Bounds without integrals for a hindered plane rotor

(a) A plane rotor has H = −d²/dθ² + V with V = (1/2) cos θ + 9 cos 2θ, on 2π-periodic functions and in units of its rotational constant. E₀ is its lowest energy among states odd in θ. Enclose E₀ between the extremes of local energies.
(b) As in (a), with V = cos θ + 9 cos 2θ.

Bounds are rounded outwards (lower ones down, upper ones up). Gaps and percentages come from the rounded numbers as printed.

(a) Writing ψ = f(θ) sin θ turns H into −∇² + V on f, where ∇²f = f″ + 2f′ cot θ, with weight sin²θ, and V gains the constant 1. With c = cos θ ∈ [−1, 1] and the constant 1 included, V = 18c² + c/2 − 8.

The positive function φ = exp(−∫W dθ) has the local energy U = Hφ/φ = V + div W − W², where div W = W′ + 2W cot θ. Barta's inequality gives E₀ ≥ inf U. If φ has finite energy, its energy is an average of U, so E₀ ≤ sup U too.

With W = ac sin θ, U = a²c⁴ + (−a² + 4a + 18)c² + c/2 − a − 8, and inf U is largest near a = −2.80. For W = −(8c/3) sin θ,
  div W = 8/3 − 32c²/3 and W² = 64c²/9 − 64c⁴/9
  U = 64c⁴/9 + 2c²/9 + c/2 − 16/3
  U + 271/50 = 64c⁴/9 + 2c²/9 + c/2 + 13/150 = (64/9)(c² − 1/16)² + (10/9)(c + 9/40)² + 19/7200 ≥ 0
so E₀ ≥ −271/50 = −5.42.

The same form can make sup U small instead. For W = −(14c/3) sin θ,
  div W = 14/3 − 56c²/3 and W² = 196c²/9 − 196c⁴/9
  U = 196c⁴/9 − 202c²/9 + c/2 − 10/3
  −19/6 − U = −196c⁴/9 + 202c²/9 − c/2 + 1/6 = (3/8)(c − 2/3)² + (196/9)c²(c + 1)(1 − c) + 7c²/24 ≥ 0
so E₀ ≤ −19/6 < −3.16. Here φ is smooth and bounded.

With W = (bc + a) sin θ, U = b²c⁴ + 2abc³ + (a² − b² + 4b + 18)c² + (−2ab + 3a + 1/2)c − a² − b − 8, and inf U is largest near a = −0.0615 and b = −2.88. For W = (−14c/5 − 3/50) sin θ,
  div W = −56c²/5 − 9c/50 + 14/5 and W² = −196c⁴/25 − 42c³/125 + 19591c²/2500 + 42c/125 + 9/2500
  U = 196c⁴/25 + 42c³/125 − 2591c²/2500 − 2c/125 − 13009/2500
  U + 79/15 = (c − 1/4)²[(196/25)(c + 19/70)² + 3/125] + (47c/2500 + 191/7500) ≥ 0
so E₀ ≥ −79/15 > −5.27.

The same form can make sup U small instead. For W = (−9c/2 − 1/6) sin θ,
  div W = −18c² − c/2 + 9/2 and W² = −81c⁴/4 − 3c³/2 + 182c²/9 + 3c/2 + 1/36
  U = 81c⁴/4 + 3c³/2 − 182c²/9 − 3c/2 − 127/36
  −7/2 − U = −81c⁴/4 − 3c³/2 + 182c²/9 + 3c/2 + 1/36 = (81/4)(c + 1)(1 − c)(c + 1/27)² ≥ 0
so E₀ ≤ −7/2 = −3.5. Here φ is smooth and bounded.

So −5.27 ≤ E₀ ≤ −3.50, a gap of 44% of the height above the bottom of the well (3.98). Numerically (uncertified) E₀ ≈ −5.022. On the same scale the lower bounds −5.42 and −5.27 miss it by 10% and 6.2%, and the upper bounds −3.16 and −3.50 by 47% and 38%.

(b) With c = cos θ ∈ [−1, 1] and the constant 1 included, V = 18c² + c − 8.

With W = ac sin θ, U = a²c⁴ + (−a² + 4a + 18)c² + c − a − 8, and inf U is largest near a = −2.71. For W = −(5c/2) sin θ,
  div W = 5/2 − 10c² and W² = 25c²/4 − 25c⁴/4
  U = 25c⁴/4 + 7c²/4 + c − 11/2
  U + 17/3 = 25c⁴/4 + 7c²/4 + c + 1/6 = (3/2)(c + 1/3)² + 25c⁴/4 + c²/4 ≥ 0
so E₀ ≥ −17/3 > −5.67.

The same form can make sup U small instead. For W = −5c sin θ,
  div W = 5 − 20c² and W² = 25c² − 25c⁴
  U = 25c⁴ − 27c² + c − 3
  −23/8 − U = −25c⁴ + 27c² − c + 1/8 = 2(c − 1/4)² + 25c²(c + 1)(1 − c) ≥ 0
so E₀ ≤ −23/8 < −2.87. Here φ is smooth and bounded.

With W = (bc + a) sin θ, U = b²c⁴ + 2abc³ + (a² − b² + 4b + 18)c² + (−2ab + 3a + 1)c − a² − b − 8, and inf U is largest near a = −0.123 and b = −2.88. For W = (−3c − 1/8) sin θ,
  div W = −12c² − 3c/8 + 3 and W² = −9c⁴ − 3c³/4 + 575c²/64 + 3c/4 + 1/64
  U = 9c⁴ + 3c³/4 − 191c²/64 − c/8 − 321/64
  U + 79/15 = 9c⁴ + 3c³/4 − 191c²/64 − c/8 + 241/960 = 9(c² + c/24 − 1/6)² + 1/960 ≥ 0
so E₀ ≥ −79/15 > −5.27.

The same form can make sup U small instead. For W = (−9c/2 − 1/3) sin θ,
  div W = −18c² − c + 9/2 and W² = −81c⁴/4 − 3c³ + 725c²/36 + 3c + 1/9
  U = 81c⁴/4 + 3c³ − 725c²/36 − 3c − 65/18
  −7/2 − U = −81c⁴/4 − 3c³ + 725c²/36 + 3c + 1/9 = (81/4)(c + 1)(1 − c)(c + 2/27)² ≥ 0
so E₀ ≤ −7/2 = −3.5. Here φ is smooth and bounded.

So −5.27 ≤ E₀ ≤ −3.50, a gap of 44% of the height above the bottom of the well (3.98). Numerically (uncertified) E₀ ≈ −5.034. On the same scale the lower bounds −5.67 and −5.27 miss it by 16% and 5.9%, and the upper bounds −2.87 and −3.50 by 54% and 39%.